A waveguide of width 3 with two bulges

x | 0 | 3 | 5 | 8 | 14 | 16 | 17
ceiling | 3 | 6 | 3 | 3 | 4 | 6 | 3
floor | 0 | 0 | 0 | 0 | 0 | 0 | 0

Two hard walls run straight between these heights, and level beyond them. Bound the eigenvalues λₙ of −∇² below the continuum.

Bounds are rounded outwards (lower ones down, upper ones up), and all levels with the potential V are rounded down. Gaps and percentages come from the printed numbers.

The continuum's edge is π²/9 = 1.096623. A cross-section of width w costs at least V = π²/w², so the lowest level of −f″ + Vf is a lower bound. Trial states f(x) times the local transverse ground state instead see W = V + (π²(a² + ab + b²)/3 + (a − b)²/4)/w², where a and b are the floor's and ceiling's slopes. So every level of −f″ + Wf is an upper bound (Born–Huang).

x | w | a, b | Ww²
0 to 3 | 3 to 6 | 0, 1 | 4π²/3 + 1/4 = 13.41
3 to 5 | 6 to 3 | 0, −3/2 | 7π²/4 + 9/16 = 17.83
5 to 8 | 3 | 0, 0 | π² = 9.870
8 to 14 | 3 to 4 | 0, 1/6 | 109π²/108 + 1/144 = 9.968
14 to 16 | 4 to 6 | 0, 1 | 4π²/3 + 1/4 = 13.41
16 to 17 | 6 to 3 | 0, −3 | 4π² + 9/4 = 41.73

At the energy edge − κ², the solution that decays on the left starts with f′/f = κ. By Sturm, a level lies lower exactly if f has a node or ends with f′/f < −κ. In unit steps, integrate with each step's least V at κ = 0.75, and with its largest W at κ = 0.44. The integration carries unrounded values.

to x | w there | least V | f′/f | largest W | f′/f
1 | 4 | 0.617 | 0.480 | 1.490 | 0.682
2 | 5 | 0.395 | 0.222 | 0.838 | 0.363
3 | 6 | 0.274 | −0.051 | 0.536 | −0.040
4 | 9/2 | 0.274 | −0.356 | 0.881 | −0.065
5 | 3 | 0.487 | −0.631 | 1.982 | 0.780
6 | 3 | 1.097 | −0.332 | 1.097 | 0.555
7 | 3 | 1.097 | 0.200 | 1.097 | 0.484
8 | 3 | 1.097 | 0.579 | 1.097 | 0.458
9 | 19/6 | 0.984 | 0.645 | 1.108 | 0.455
10 | 10/3 | 0.888 | 0.610 | 0.994 | 0.377
11 | 7/2 | 0.806 | 0.551 | 0.897 | 0.269
12 | 11/3 | 0.734 | 0.487 | 0.814 | 0.139
13 | 23/6 | 0.672 | 0.422 | 0.741 | −0.028
14 | 4 | 0.617 | 0.356 | 0.678 | −0.280
15 | 5 | 0.395 | 0.153 | 0.838 | −0.485
16 | 6 | 0.274 | −0.113 | 0.536 | −2.029
17 | 3 | 0.274 | −0.455 | 4.636 | node

The first ends above −0.75 with no node, so no level is below 0.5341. The second has a node, so λ₁ ≤ 0.9031. These and finer steps give these levels, where with V only the first is a bound:

step | levels with V | with W
1 | 0.5423, 0.5718, 0.9317, 1.0469 | 0.9013, 1.0440
1/4 | 0.6042, 0.6273, 0.9693, 1.09524 | 0.8384, 0.8845
1/32 | 0.6268, 0.6480, 0.9826 | 0.8188, 0.8473

Cutting off a lead 1.5 widths down with a Robin wall of coefficient κ leaves a tail that costs at least its threshold minus κ². So λₙ is at least the smaller of that and the cut region's n-th level, which finite elements bound by Lehmann–Goerisch. The same functions, with tails that decay at the rate κ, give upper bounds. Binding is the edge minus the upper bound.

n | κ | lower | upper | binding/edge | gap/binding
1 | 0.5994 | 0.737179 | 0.737194 | 32.8% | 0.0042%
2 | 0.5943 | 0.743250 | 0.743256 | 32.2% | 0.0017%
3 | 0.2524 | 1.03279 | 1.03285 | 5.82% | 0.094%

Neumann cuts at x = 0 and 17 leave level 4 at or above 1.206, so exactly three levels lie below the edge. Of the binding energies of the first three, in steps of 1/32, V gives 131%, 127% and 179%, and W gives 77%, 71% and nothing.